Bounding an observable with 2-RDM conditions: one C–N π bond and one C–O σ bond of N-methylformamide with its C3–O bond stretched to 1.60 Å

N-methylformamide (C₂H₅NO, SMILES CNC=O, with its heavy atoms numbered from the left), with its C3–O bond stretched from 1.21 to 1.60 Å. Bond lengths in Å: N–C3 1.34. We keep 4 electrons in 4 localized RHF/6-31G orbitals, and freeze the other 28. Filled in the mean field: 1 = π(N–C3), 2 = σ(C3–O). Empty: 3 = σ*(C3–O), 4 = π*(N–C3).

H = Σ h_pq E_pq + ½ Σ (pq|rs)(E_pq E_rs − δ_qr E_ps), where E_pq = a_p†a_q + b_p†b_q, and a and b annihilate up and down electrons. Our bounds are for this finite model, defined by these rounded integrals, with h_pq = h_qp, (pq|rs) = (qp|rs) = (rs|pq) and all others zero. All energies are in millihartree.
h11 = −1692, h22 = −1948, h33 = −1227, h44 = −1464, h14 = 46, h23 = −122
(11|11) = 570, (11|22) = 301, (11|33) = 284, (11|44) = 420, (22|22) = 660, (22|33) = 626, (22|44) = 459, (33|33) = 667, (33|44) = 437, (44|44) = 515
(12|12) = 6, (13|13) = 4, (14|14) = 99, (23|23) = 185, (24|24) = 30, (34|34) = 27
(11|14) = 99, (11|23) = 62, (22|14) = −79, (22|23) = 2, (33|14) = −70, (33|23) = −77, (44|14) = −46, (44|23) = 84
(12|13) = 5, (12|24) = −13, (12|34) = −11, (13|24) = −10, (13|34) = −10, (14|23) = −23, (24|34) = 23

We want two-sided bounds on A = S1·S4, the spin correlation of π(N–C3) and π*(N–C3), in the lowest singlet. Which conditions matter for it? The variational 2-RDM (two-electron reduced density matrix) lower bound, or bootstrap, is a semidefinite program. Its unknowns are the one- and two-body moments (expectation values), and it minimizes ⟨H⟩ under conditions that the true state meets. The moments that it finds, the minimizer, need not be those of any state. They can be taken real, and averaged over spin rotations and the changes of orbitals' signs that leave H unchanged. We start with the sum rules ⟨N⟩ = 4, ⟨E_pq N⟩ = 4⟨E_pq⟩ and ⟨S²⟩ = 0, and with ⟨O†O⟩ ≥ 0 for every O that removes two electrons (the P condition), adds two (Q) or moves one (G). To bound A, we minimize ⟨A⟩ or ⟨−A⟩ instead, with the ceiling ⟨H⟩ ≤ −4895.02, which is just above the energy of CI in the configurations 2200, 2020, 0202, 1201, 1111, 2002, 2110 and 0022. We build several such CI states with the help of the exact eigenvector, and pick one with a small error. At each step we try further conditions, going on to larger ones, up to a limit, if none gains much. We shortlist them by their results, and from that list keep the cheapest that narrows the range at least nine tenths as much as the best. Tables also give the gain in the energy bound.

For orbital 1, say, α1 = a1†a1, β1 = b1†b1, α1′ = 1 − α1, n1 = E11, m1 = 2 − n1, S1 is its spin, and z1, s1 and d1 project on zero, single and double occupation. A configuration lists the number of electrons in each orbital. We compare with a trial state, here the lowest singlet eigenvector, at −4895.224. Its main configurations, with their weights rounded down, are 2200 96.6%, 2020 1.6%, 0202 1.1%, 1201 0.23%, 1111 0.12%, 2002 0.04%. Numbers are computed in floating point unless they are called proved. Proved bounds are rounded outwards. Unproved energies and gains can be off by 1 in their last digit, as we round them so that they add up. Working uses the printed numbers, an expectation value given without working uses the unrounded moments, and a 0 may be a small number rounded.

The trial state has ⟨A⟩ = −0.00207. Adding λA to H, made Hermitian, would change its energy by λ⟨A⟩ − ½χλ² to second order, with χ = 0.00691 per hartree. So actual states with a small extra energy g can shift ⟨A⟩ by about √(2χg). P, Q and G bound the energy by −4896.746, which is g = 1.726 below the ceiling, and that suggests a range of ±0.00488. Diagonalizing H + λA for all λ shows that actual singlet states within that g shift it by −0.00772 and +0.00276 at most.

Step 1. The range is −0.01017 to 0.00055, a width of 0.01072. We always look at the end that is further from the trial state's value. Here that is the lower end, the minimizer of ⟨A⟩. We show a few of the moments, rounded, in units of 10⁻⁴. We mostly pick ones that differ a lot from the trial state's, or that A or a test below depends on.
moment | meaning | trial state | minimizer
m1 | holes in π(N–C3) | 274 | 461
z2 | σ(C3–O) empty | 176 | 189
m1n4 | holes in π(N–C3) times electrons in π*(N–C3) | 511 | 786
S1·S4 | spin correlation of π(N–C3) and π*(N–C3) | −21 | −102
S2·S4 | spin correlation of σ(C3–O) and π*(N–C3) | 2 | 4
E41 | an electron from π(N–C3) to π*(N–C3) | −625 | −1391
E41² | a pair from π(N–C3) to π*(N–C3) | −2156 | −2461
Against the trial state, the minimizer changes the terms of H that move no electrons by +10.15. Among the others, it saves most on moving an electron from π(N–C3) to π*(N–C3) (−3.76), then a pair from π(N–C3) to π*(N–C3) (−3.02), then two electrons from π(N–C3) and σ(C3–O) to σ*(C3–O) and π*(N–C3) (−1.21).

In the first two steps we search separately for broken equations ⟨[H, E_pq]⟩ = 0, and may reserve a numbered test for one of them, even if other kinds of test promise more. To find the other numbered tests, we scan thousands of simple inequalities at the minimizer, and pick a few that it breaks, favouring short ones with a large estimated gain.

(1) An eigenstate's energy doesn't change to first order when π(N–C3) is rotated into π*(N–C3), so ⟨[H, E41]⟩ = 0. We write out the commutator's largest terms, with the moments as plain numbers, and add the others last.
⟨[H, E41]⟩ = ⟨568 E41 − 145 E41² + 72.5 m1n4 + 145 m2 − 130 n3 − 99 m1 + 198 z1 + …⟩ = 568(−0.1391) − 145(−0.2461) + 72.5(0.0786) + 145(0.0386) − 130(0.0381) − 99(0.0461) + 198(0.0159) + (−4.32) ≈ −42.72, which is impossible.

Erdahl's T1 condition is ⟨O†O + OO†⟩ ≥ 0 for any sum O of products of three annihilators. The three-body terms cancel.
(2) This tests the amplitude for moving two electrons from π(N–C3) and σ*(C3–O) to σ(C3–O) and π*(N–C3) with the T1 operators u = a1a2b4, v = b1a2a4 and w = a1b1a3, writing (u,v) for ⟨u†v + vu†⟩.
(u,u) = ⟨α1α2β4 + α1′α2′β4′⟩ = ⟨½ n4 + ¼ m1m2 − ¼ m1n4 − ¼ m2n4 + ⅓ S1·S2 − ⅓ S1·S4 − ⅓ S2·S4⟩ = ½(466) + ¼(116) − ¼(786) − ¼(125) + ⅓(−4) − ⅓(−102) − ⅓(4) ≈ 66
(v,v) = ⟨β1α2α4 + β1′α2′α4′⟩ = ⟨½ n4 + ¼ m1m2 − ¼ m1n4 − ¼ m2n4 − ⅓ S1·S2 − ⅓ S1·S4 + ⅓ S2·S4⟩ = ½(466) + ¼(116) − ¼(786) − ¼(125) − ⅓(−4) − ⅓(−102) + ⅓(4) ≈ 71
(w,w) = ⟨α1β1α3 + α1′β1′α3′⟩ = ⟨½ n3 + z1 − ½ m1n3⟩ = ½(381) + 159 − ½(109) = 295
(u,v) = ⟨−a1†b4†b1a4⟩ = ⟨⅔ S1·S4⟩ = ⅔(−102) = −68
(u,w) = ⟨−a2†b4†b1a3⟩ = ⟨−⅙ E21E43 − ⅓ E41E23⟩ = −⅙(258) − ⅓(−120) = −3
(v,w) = ⟨−a2†a4†a3a1⟩ = ⟨−⅙ E21E43 + ⅙ E41E23⟩ = −⅙(258) + ⅙(−120) = −63
For O = 6u + 6v + w, (O,O) = 36(66) + 36(71) + 295 + 72(−68) + 12(−3) + 12(−63) = −461, which is impossible. The trial state gives 14.6.

(3) W = 3 S2·S3 − 5 S2·S4 vanishes unless σ(C3–O) has an unpaired electron. If only orbital 3 has one too, W ≥ −9/4, and if only 4 has, W ≥ −5/4. If both have, W is −½ in the quartet and −3 or 4 in the doublets. So W ≥ −3 s2.
⟨3 s2 + 3 S2·S3 − 5 S2·S4⟩ = 3(8) + 3(−5) − 5(4) = −11, which is impossible. The trial state gives 26.4.

T2 is like T1, but for products of a creator followed by two annihilators. T2′ extends T2 by letting each of its two squares add its own single annihilators, on any of the same orbitals, to O. Three sets in braces give the orbitals for each of O's three factors. Doublet or quartet limits O to that spin. The Brillouin conditions are ⟨[H, E_pq]⟩ = 0, which holds in any eigenstate.
A condition's cost is its number of Lagrange multipliers: one for an equation or inequality, and r(r + 1)/2 for each spin block with r rows, which makes 424 for P, Q and G.
To search for good orbitals for a type of condition, we estimate the gains of many choices for the end that we look at, solve with up to three of the most promising, and list the best for that end. Other candidates may just take the orbitals of a numbered test. In all we solve with 11 conditions, and list 8.
condition | cost | energy gain | least ⟨A⟩ | greatest ⟨A⟩ | width
(3) alone | 1 | 0.000 | −0.01008 | 0.00055 | 0.01063
(1) alone | 1 | 0.000 | −0.00624 | −0.00048 | 0.00576
Brillouin conditions | 6 | 0.000 | −0.00622 | −0.00050 | 0.00572
(2) with any coefficients | 6 | 0.682 | −0.00774 | 0.00020 | 0.00794
quartet T1 | 10 | 0.000 | −0.01017 | 0.00055 | 0.01072
T1 on {1}{4}{2,3} | 13 | 0.279 | −0.00883 | 0.00043 | 0.00926
(3) for every choice of orbitals | 24 | 0.000 | −0.01008 | 0.00047 | 0.01055
T2′ on {1}†{2}{2,3} | 46 | 0.031 | −0.01008 | 0.00052 | 0.01060
The Brillouin conditions close 0% of the energy gap, but 47% of the range. We keep (1) alone.

Step 2. We look at the lower end, the minimizer of ⟨A⟩.
moment | meaning | trial state | minimizer
m1 | holes in π(N–C3) | 274 | 412
m1n4 | holes in π(N–C3) times electrons in π*(N–C3) | 511 | 741
S1·S4 | spin correlation of π(N–C3) and π*(N–C3) | −21 | −62
S2·S4 | spin correlation of σ(C3–O) and π*(N–C3) | 2 | 10
E41² | a pair from π(N–C3) to π*(N–C3) | −2156 | −2457
With K = n3 + n4 electrons excited, ⟨K(K − 1)⟩/⟨K⟩ would be 1 for double excitations alone. It is 0.99 in the trial state and 1.19 in the minimizer, whose excitations come in larger bunches.

(4) The spin of π*(N–C3) can couple to σ(C3–O) only while that holds one electron, and S2·S4 is −¾ in a singlet and ¼ in a triplet. So S2·S4 ≤ ¼ s2.
⟨¼ s2 − S2·S4⟩ = ¼(8) − 10 = −8, which is impossible. The trial state gives 2.3.

(5) This tests the amplitude for moving two electrons from π(N–C3) and σ*(C3–O) to σ(C3–O) and π*(N–C3) with the T2 operators u = a3†a1a4, v = b2†a1b1 and w = b4†a1b3.
(u,u) = ⟨α1α3′α4 + α1′α3α4′⟩ = ⟨½ n4 + ¼ m1n3 − ¼ m1n4 − ¼ n3n4 − ⅓ S1·S3 + ⅓ S1·S4 − ⅓ S3·S4⟩ = 2
(v,v) = ⟨α1β1β2′ + α1′β1′β2⟩ = ⟨½ m2 + z1 − ½ m1m2⟩ = 291
(w,w) = ⟨α1β3β4′ + α1′β3′β4⟩ = ⟨½ n3 − ¼ m1n3 + ¼ m1n4 − ¼ n3n4 − ⅓ S1·S3 + ⅓ S1·S4 − ⅓ S3·S4⟩ = 298
(u,v) = ⟨a4†b2†b1a3⟩ = ⟨⅓ E21E43 + ⅙ E41E23⟩ = 69
(u,w) = ⟨a4†b4†b3a3⟩ = ⟨½ E43²⟩ = 31
(v,w) = ⟨b1†b4†b3b2⟩ = ⟨⅙ E12E43 − ⅙ E42E13⟩ = 0
For O = 11u − 2v − w, (O,O) = 121(2) + 4(291) + 298 − 44(69) − 22(31) + 4(0) = −2014, which is impossible. The trial state gives 341.

Braces limit O to some orbitals. We can ask that a few orbitals have a positive reduced density matrix, with only the electron numbers and spins that the other orbitals can complete. Its higher moments are new unknowns, shared with any other condition on those orbitals. A triangle inequality says that the probabilities of an occupation pattern on three spin orbitals and of its opposite have a nonnegative sum.
We solve with 13 conditions, and list 9.
condition | cost | energy gain | least ⟨A⟩ | greatest ⟨A⟩ | width
(5) alone | 1 | 0.695 | −0.00458 | −0.00048 | 0.00410
T1 on {1,4} | 3 | 0.035 | −0.00598 | −0.00052 | 0.00546
Brillouin conditions | 6 | 0.000 | −0.00622 | −0.00050 | 0.00572
quartet T1 | 10 | 0.000 | −0.00624 | −0.00048 | 0.00576
(4) for every choice of orbitals | 12 | 0.000 | −0.00600 | −0.00050 | 0.00550
density matrix of {2,4} | 15 | 0.000 | −0.00600 | −0.00048 | 0.00552
(5) for every choice of orbitals | 24 | 0.695 | −0.00458 | −0.00048 | 0.00410
quartet T2 on {1,2,3,4}†{1,4}{3,4} | 78 | 1.187 | −0.00344 | −0.00104 | 0.00240
all triangle inequalities | 112 | 0.031 | −0.00601 | −0.00056 | 0.00545
The Brillouin conditions close 0% of the energy gap, and 1% of the range. We keep quartet T2 on {1,2,3,4}†{1,4}{3,4}.

Step 3. We look at the lower end, the minimizer of ⟨A⟩. The unit is now 10⁻⁵.
moment | meaning | trial state | minimizer
n4 | electrons in π*(N–C3) | 2835 | 3677
m2n3 | holes in σ(C3–O) times electrons in σ*(C3–O) | 7030 | 7191
S1·S4 | spin correlation of π(N–C3) and π*(N–C3) | −207 | −344
E41² | a pair from π(N–C3) to π*(N–C3) | −21562 | −23845
E21E43 | electrons from π(N–C3) to σ(C3–O) and from σ*(C3–O) to π*(N–C3) | 1598 | 2021

(6) X = m2 − n3, or 2 less the electrons in σ(C3–O) and σ*(C3–O), takes integer values, so X² ≥ X.
⟨X⟩ = ⟨m2 − n3⟩ = 3827 − 3656 = 171
⟨X²⟩ = ⟨m2 + n3 + 2 z2 + 2 d3 − 2 m2n3⟩ = 3827 + 3656 + 2(1784) + 2(1738) − 2(7191) = 145
⟨½X(X − 1)⟩ = ½(145) − ½(171) = −13, which is impossible. The trial state gives 46.

(7) This tests the amplitude for moving two electrons from π(N–C3) and σ*(C3–O) to σ(C3–O) and π*(N–C3) with the T2 operators u = b3†a2a3 and v = b4†a1a3.
(u,u) = ⟨α2α3β3′ + α2′α3′β3⟩ = ⟨½ n3 − d3 + ⅔ S2·S3⟩ = ½(3656) − 1738 + ⅔(−90) = 30
(v,v) = ⟨α1α3β4′ + α1′α3′β4⟩ = ⟨½ n3 − ¼ m1n3 + ¼ m1n4 − ¼ n3n4 + ⅓ S1·S3 + ⅓ S1·S4 + ⅓ S3·S4⟩ = ½(3656) − ¼(447) + ¼(6551) − ¼(504) + ⅓(40) + ⅓(−344) + ⅓(−85) ≈ 3098
(u,v) = ⟨−a2†b4†b3a1⟩ = ⟨−⅓ E21E43 − ⅙ E41E23⟩ = −⅓(2021) − ⅙(−1396) = −441
For O = 9u + v, (O,O) = 81(30) + 3098 + 18(−441) = −2410, which is impossible. The trial state gives 165.

The stability condition is ⟨[O†, [H, O]]⟩ ≥ 0 for every combination O of the E_pq, which keeps N and S and so can't lower the energy.
We solve with 14 conditions, and list 8.
condition | cost | energy gain | least ⟨A⟩ | greatest ⟨A⟩ | width
(6) alone | 1 | 0.014 | −0.00343 | −0.00104 | 0.00239
quartet T2 on {1,2} | 3 | 0.000 | −0.00344 | −0.00104 | 0.00240
Brillouin conditions | 6 | 0.000 | −0.00342 | −0.00106 | 0.00236
density matrix of {1,4} | 15 | 0.014 | −0.00343 | −0.00104 | 0.00239
(7) for every choice of orbitals | 24 | 0.154 | −0.00313 | −0.00104 | 0.00209
T1 on {3}{1,2,4}{2,3,4} | 72 | 0.289 | −0.00300 | −0.00133 | 0.00167
stability condition | 136 | 0.000 | −0.00344 | −0.00104 | 0.00240
T2′ on {3,4}†{3}{1,2} | 146 | 0.209 | −0.00313 | −0.00116 | 0.00197
We keep T1 on {3}{1,2,4}{2,3,4}.

For comparison, we add whole conditions to P, Q and G in place of ours.
condition | cost | energy gap | width | width with the Brillouin conditions too
all of T1 | 220 | 0.024 | 0.00357 | 0.00154
all of T2′ | 2928 | 0.000 | 0.00337 | 0.00143

For the conditions that we kept, the Lagrange multipliers write A and −A as constants plus terms with nonnegative expectation values (sum-of-squares certificates, too long to print). Rounding them and the trial state, checking in exact arithmetic and rounding the result outwards proves −0.00300 ≤ ⟨A⟩ ≤ −0.00133.